Weighted clusters for the spin-1/2 ring-exchange model on a 6/13-depleted triangular lattice, J = (1, 1, 1, 1), K = 0.1

Spins 1/2 sit on an infinite triangular lattice with 6/13 of its sites removed. Its 2D cell has seven sites (A1 to A3, B1 to B3, C), and C(0,−1) is C shifted by (0,−1) cells. Each cell's twelve bonds form four symmetry classes:
class 1, J₁ = 1: A1–B1, A2–B3, A3–B2 (making dimers)
class 2, J₂ = 1: A1–B2, A2–B1, A3–B3 (making dimers)
class 3, J₃ = 1: A1–A2, A1–A3, A2–A3 (making triangles)
class 4, J₄ = 1: B1–C(0,−1), B2–C(−1,0), B3–C (making three-arm stars)
H = Σ J Sᵢ·Sⱼ + K Σ R counts each bond once, with K = 0.1 and ħ = 1. Each cell has a term R on the rings A1–A2–A3–B2, A1–A2–B3–A3 and A1–A3–A2–B1. It is the cyclic permutation of the four spins plus its inverse. Bound the ground-state energy per site, e.

Bounds are rounded outwards (lower ones down, upper ones up). Gaps and percentages come from the printed numbers.

Let c₁, c₂, c₃, c₄ be the means of ⟨S·S⟩ over each class and r that of ⟨R⟩ over the rings. Then e = (3/7)c₁ + (3/7)c₂ + (3/7)c₃ + (3/7)c₄ + (3/70)r. One bond has S·S = −3/4, 1/4 at total spin 0, 1, with levels −0.75, 0.25. R lies between −2 and 2. Term by term, e ≥ −(12/7) × 0.75 − (3/7) × 0.2 > −1.3715.

Any state bounds e from above. These repeat a unit along the given cell vectors, perhaps with commuting or disjoint gates on top, so that interval arithmetic can evaluate them on the infinite lattice.
optimized unit | repeated by | e ≤
21 unentangled spins | (2,−1) (1,1) | −0.2674
two 14-site clusters | (2,−2) (1,1) | −0.4403
one 14-site cluster joined by one 4-site and one 2-site gate | (1,0) (1,−2) | −0.4566

For Anderson's cluster bound, spread one cell's total couplings, 3 for c₁, 3 for c₂, 3 for c₃, 3 for c₄ and 0.3 for r, over the matching terms in a cluster, to make an operator W. Averaged over its symmetry copies, ⟨W⟩ = 7e in the ground state, so e ≥ λ/7 for its lowest eigenvalue λ. The weights can be tuned, and other terms added with weights that cancel over equivalent places, since neither changes that average. These are five of 46 clusters tried with tuned weights, each the best trade-off of bound and simplicity in its size range, except III, picked as a weaker contrast:
I, B1 with its three neighbours and three further sites: B1, A1, A2, C(0,−1), A3, B3(0,−1), B2(1,−1)
II, a class-1 bond with its four neighbours and three further sites: A1, B1, A2, A3, B2, C(0,−1), B3(0,−1), B2(1,−1), C(−1,0)
III, a class-3 triangle with its three neighbours and three further sites: A1, A2, A3, B1, B2, B3, C, C(−1,0), C(0,−1)
IV, A1 with its four neighbours and six further sites: A1, B1, A2, A3, B2, B3, C(0,−1), C(−1,0), B3(0,−1), C, B2(1,−1)
V, C with its three neighbours and nine further sites: C, B3, B1(0,1), B2(1,0), A2, A1(0,1), A3(1,0), A3, A1(1,0), A2(0,1), A1, A2(1,0), A3(0,1)

The table has certified lower bounds on e, with the number of free weights in brackets. The gap is from a row's best bound to the best trial state's energy, relative to 0.4673, that state's depth below the infinite-temperature energy 3/280.
cluster | sites | bonds by class | equal weights | tuned weights | added pair terms | added four-site terms | gap | seconds
I | 7 | 1+1+3+3 | −0.6051 | −0.4996 (4) | −0.4989 (6) | −0.4957 (8) | 8.4% | 0.1
II | 9 | 2+2+3+4 | −0.5349 | −0.4907 (8) | −0.4895 (14) | −0.4870 (31) | 6.5% | 0.3
III | 9 | 3+3+3+3 | −0.5149 | none free | none free | none free | 12% | <0.1
IV | 11 | 3+3+3+5 | −0.5011 | −0.4847 (12) | −0.4837 (30) | not run | 5.8% | 0.6
V | 13 | 3+3+9+3 | −0.5591 | −0.4812 (2) | none free | not run | 5.3% | 2
On V, tuned weights close 76% of the gap from −0.5591 and added pair terms none. The 7 sites of I beat the 9 of III by 0.0192.

Number the sites of V from 1 to 13. Each row's terms share its weight evenly.
for | terms | equal weight | mean in a ground state of that W | tuned weight
c₁ | 2–5, 3–6, 4–7 | 3 | −0.426 | 3
c₂ | 2–8, 3–10, 4–9 | 3 | −0.426 | 3
c₃ | 5–8, 6–10, 7–9 | 1 | 0.250 | 2
c₃ | 5–11, 6–13, 7–12 | 1 | −0.406 | 0.5
c₃ | 8–11, 9–12, 10–13 | 1 | −0.406 | 0.5
c₄ | 1–2, 1–3, 1–4 | 3 | −0.342 | 3
r | 6–13–10–3, 9–12–7–4, 11–5–2–8 | 0.3 | 0.765 | 0.3
Equal weights let c₃ be −0.406 on 5–11 but 0.250 on the equivalent 5–8. Tuning gives these two terms the weights 0.17 and 0.67, and both means become 0.007 in a mixture of the tuned W's lowest states. For total Sᶻ = 1/2, 3/2, 5/2, 7/2, 9/2, W's lowest levels are −3.3692, −3.3692, −3.3692, −3.2912, −1.2505, and no other sector goes below the least of them. With these rounded weights, interval Cholesky factorization proves W ≥ −3.3693, so e ≥ −0.4814. The table's −0.4812 comes from a separate certificate, with the weights tuned to seven decimals.

The best lower bound is the table's entry for V with tuned weights, whose certificate isn't printed. So −0.4812 ≤ e ≤ −0.4566, which is 0.1892 to 0.2138 below the unentangled state's −0.2674. Diagonalizing 14 sites with periods (1,0) (1,−2) gives an uncertified −0.4712.
uncertified mean | optimum of cluster V | best trial state | difference × coefficient in e
c₁ | −0.3459 | −0.3911 | −0.0194
c₂ | −0.3459 | −0.3910 | −0.0193
c₃ | 0.0074 | 0.1151 | 0.0462
c₄ | −0.3371 | −0.2748 | 0.0267
r | −1.0110 | −1.2360 | −0.0096
The last column adds up to 0.0246, which is cluster V's gap.

Retuning cluster V, without added terms, at other values of K gives these bounds, beside some of its uncertified means:
K | e ≥ | r
−0.5 | −0.6551 | 0.93
−0.3 | −0.5764 | 0.90
−0.1 | −0.5022 | 0.82
0.3 | −0.5949 | −1.55
0.5 | −0.7380 | −1.76
0.9 | −1.0552 | −1.91
Used as a trial state at another K, the original ground state has energy e + ((3/7)r)(K − 0.1), which can't be below that row's bound. Since e ≤ −0.4566, K = 0.3 gives r ≥ (−0.5949 + 0.4566)/(3/35) ≥ −1.614 and K = −0.1 gives r ≤ (−0.5022 + 0.4566)/(−3/35) ≤ 0.532.